A stack of three layers of electrons

Fermions with the Coulomb interaction fill parallel planes, each with density 1/(πr_s²) and a neutralizing background in that plane, with no tunnelling. In Hartree units, we bound the ground-state energy per particle, ε, for d = 1, 2 and 4.

Layer | Height z | Charge | r_s | Flavours | Principal masses
1 | 0 | −1 | 3 | 2 | 5, 10
2 | d | −1 | 2 | 2 | 0.5, 2
3 | 2d | −1 | 3 | 4 | 1, 4

Bounds on ε are rounded outwards (lower ones down, upper ones up). Gaps and the trial's gain come from the printed numbers.

A layer with ν flavours has kinetic energy at least t = 1/(ν m r_s²), and its Fermi sea has the exchange energy −8/(3π√ν r_s), with m the masses' geometric mean and exchange reduced by the ellipse. From above, each layer is independently a sea, a polarized sea or a crystal (a polarized determinant of Gaussians on a triangular lattice). Let x be its share of the particles.

Layer | Share x | t | Exchange | Best state | Kinetic | Potential
1 | 4/17 | 0.00786 | −0.199 | crystal | 0.0394 | −0.3377
2 | 9/17 | 0.1250 | −0.291 | sea | 0.1250 | −0.2913
3 | 4/17 | 0.0139 | −0.137 | polarized | 0.0556 | −0.2747
So Σxt = 0.0713 and ε ≤ −0.209.

From below (Onsager, Lieb–Narnhofer), smear each charge of layer i, and its background, over a ball of radius Rᵢ, and let zᵢⱼ be the layers' distances. By Newton's theorem that can only lower repulsion. The smeared energy is positive, once the self-energies 3x/(5R) are added. A sheet's potential is −2πn|z|, so unsmearing the backgrounds costs xᵢ⟨|zᵢⱼ + h − h′| − zᵢⱼ⟩/r_s,j² for each ordered pair of layers, h and h′ being heights in their balls. Within a layer that's 18xR/(35r_s²). For hollow shells 3/5 and 18/35 become 1/2 and 2/3.

d = 1 | 1 | 2 | 3
R | 1.91 | 1.71 | 1.91
R/r_s | 0.64 | 0.86 | 0.64
self-energy | 0.0739 | 0.1858 | 0.0739
own background | 0.0257 | 0.1164 | 0.0257
The overlap 1–2 (1.91 + 1.71 > 1) costs 0.0289, 2–3 (1.71 + 1.91 > 1) costs 0.0289 and 1–3 (1.91 + 1.91 > 2) costs 0.0021. So ε ≥ 0.0713 − 0.3336 − 0.1678 − 0.0599, which certifies −0.490.

d = 2 | 1 | 2 | 3
R | 2.39 | 1.91 | 2.39
R/r_s | 0.80 | 0.96 | 0.80
self-energy | 0.0591 | 0.1663 | 0.0591
own background | 0.0321 | 0.1300 | 0.0321
The overlap 1–2 (2.39 + 1.91 > 2) costs 0.0091 and 2–3 (1.91 + 2.39 > 2) costs 0.0091. The remaining overlap 1–3 costs less than 0.0001. So ε ≥ 0.0713 − 0.2845 − 0.1942 − 0.0183, which certifies −0.426.

d = 4 | 1 | 2 | 3
R | 3.1 | 2.1 | 3.1
R/r_s | 1.0 | 1.1 | 1.0
self-energy | 0.0455 | 0.1513 | 0.0455
own background | 0.0417 | 0.1429 | 0.0417
The overlap 1–2 (3.1 + 2.1 > 4) costs 0.0002 and 2–3 (2.1 + 3.1 > 4) costs 0.0002. So ε ≥ 0.0713 − 0.2423 − 0.2263 − 0.0004, which certifies −0.398.

ε ≥ | d = 1 | d = 2 | d = 4
equal shells | −0.518 (R = 1.43) | −0.451 (R = 1.67) | −0.425 (R = 2)
unequal shells | −0.517 | −0.447 | −0.416
unequal balls | −0.490 | −0.426 | −0.398
best gap/0.280, the trial's gain over Σxt | 100.4% | 78% | 68%